Barta bounds for the 5fδ level of SiF²²⁺ at R = 0.4

An electron in ℝ³ has H = −½Δ − 14/r_A − 9/r_B in atomic units, with A and B fixed 0.4 apart. With ξ = (r_A+r_B)/0.4 and η = (r_B−r_A)/0.4, 5fδ is ρ²e^(2iφ)f(ξ)g(η), in cylindrical ρ and φ, where f has one node and g has one node. We enclose its energy E without any integral.

Bounds are rounded outwards (lower ones down, upper ones up). Gaps come from the printed bounds.

For E = −(25/2)p², 2r_Ar_B(H−E) acts on fg as the sum of
X = −(ξ²−1)∂² − 6ξ∂ + p²(ξ²−1) − 9.2ξ and Y = −(1−η²)∂² + 6η∂ + p²(1−η²) − 2η.
X's second eigenvalue α and Y's second β grow with p and cancel at 5fδ, so α + β ≥ 0 at some p proves E ≥ −(25/2)p². Barta's inequality, applied between the nodes, keeps them within the ranges of Xf/f and Yg/g for trial functions with the right numbers of nodes. These ratios have poles unless Xf and Yg vanish at the nodes.

From below, take p = 0.919, t = (ξ−1)/(ξ+1) in [0,1), and f = (ξ+1)^(2.006) e^(−0.919ξ)h(t). Then Xf/f has the term (1.838×5.006 − 9.2)ξ ≥ 0.001028, and the rest is −9.7050 − 8.0360t − [t(1−t)²h″ + (3 − 1.664t − 5.012t²)h′]/h. Put h = (t−0.6335)exp(∫v dt) with v ≈ 0.3853, which makes Xf vanish at 0.6335. That makes the rest
−6.1253 − 1.4784t + 1.4574t² − 0.1484t³,
whose turning and end values are −6.1253 at t = 0, −6.5223 at 0.55 and −6.2947 at 1. Adding the ξ term's 0.001028, α ≥ −6.522.
Put g = (η−0.085)exp(∫v dη) with v = ℓ + (η−0.085)(0.089), where ℓ ≈ 0.2569 has the least degree that makes Yg vanish at 0.085. Then Yg/g = 0.8446 − 2η − 0.8446η² − (1−η²)(0.1511 + 0.0444η + 0.0079η²) + 6η(0.2493 + 0.089η) − (−5.8657 − 0.5137η − 0.178η²), the last bracket coming from differentiating the factor (η−0.085). That is
6.5591 − 0.0349η + 0.0107η² + 0.0444η³ + 0.0079η⁴,
whose turning and end values are 6.5682 at η = −1, 6.5755 at −0.66, 6.5498 at 0.42 and 6.5871 at 1. So β ≥ 6.549, α + β ≥ 0.027, and E ≥ −(25/2)(0.919)² ≥ −10.558. Here and below, coefficients are shown rounded, but each step and value uses the exact ones.

From above, take p = 0.905, and f = (ξ+1)^(2.08) e^(−0.905ξ)h(t). Then Xf/f has the term (1.81×5.08 − 9.2)ξ ≤ −0.0052, and the rest is −10.0048 − 8.4864t − [t(1−t)²h″ + (3 − 1.46t − 5.16t²)h′]/h. Put h = (t−0.643)exp(∫v dt) with v ≈ 0.4404, which makes Xf vanish at 0.643. That makes the rest
−6.6603 − 1.6822t + 1.7794t² − 0.1939t³,
whose turning and end values are −6.6603 at t = 0, −7.0812 at 0.52 and −6.7570 at 1. Adding the ξ term's −0.0052, α ≤ −6.665.
Put g = (η−0.09)exp(∫v dη) with v = ℓ + (η−0.09)(0.08), where ℓ ≈ 0.2722 has the least degree that makes Yg vanish at 0.09. Then Yg/g = 0.8190 − 2η − 0.8190η² − (1−η²)(0.1502 + 0.0424η + 0.0064η²) + 6η(0.2650 + 0.08η) − (−5.8890 − 0.5444η − 0.16η²)
= 6.5578 + 0.0920η − 0.0352η² + 0.0424η³ + 0.0064η⁴,
which runs from 6.3946 at η = −1 to 6.6634 at 1. So β ≤ 6.664, α + β ≤ −0.001, and E ≤ −(25/2)(0.905)² ≤ −10.23.

At p = 0.919, α's floor −6.522 becomes −8.27 with the node 0.6335 at 0.6235 and −7.73 with the node 0.6335 at 0.6435. At p = 0.919, β's floor 6.549 becomes 5.36 with the node 0.085 at 0.035, 5.41 with the node 0.085 at 0.135 and 5.98 without the coefficient 0.089. Without (ξ+1)^(2.006), Xf/f would fall like −3.686ξ and give no bound.

Tuning p, the nodes and the polynomials in the two exponents, of the listed degrees in t and η, gives these bounds on E. It starts from a fit to the finite-difference results below. The slack is how far the floors lie under α and β at the true p.
degrees | lower | upper | gap/(−E) | slack under α, β | time
1, 1 | −10.84 | −10.19 | 6.2% | 0.04, 0.5 | 50 ms
1, 2 | −10.54 | −10.33 | 2.0% | 0.04, 0.01 | 50 ms
2, 3 | −10.5116 | −10.5016 | 0.095% | 0.006, 0.0002 | 60 ms
2, 4 | −10.5115 | −10.5021 | 0.089% | 0.006, 4×10⁻⁵ | 70 ms
3, 5 | −10.50830 | −10.50733 | 0.0092% | 0.0002, <10⁻⁶ | 60 ms
4, 7 | −10.508197 | −10.508147 | 0.00048% | 4×10⁻⁵, <10⁻⁶ | 80 ms
5, 9 | −10.5081726 | −10.5081673 | 5.0×10⁻⁵% | 2×10⁻⁶, <10⁻⁶ | 0.1 s

Finite differences, uncertified, give E ≈ −10.5082 and α = −β ≈ −6.562, with f vanishing at t ≈ 0.635 and g vanishing at η ≈ 0.086.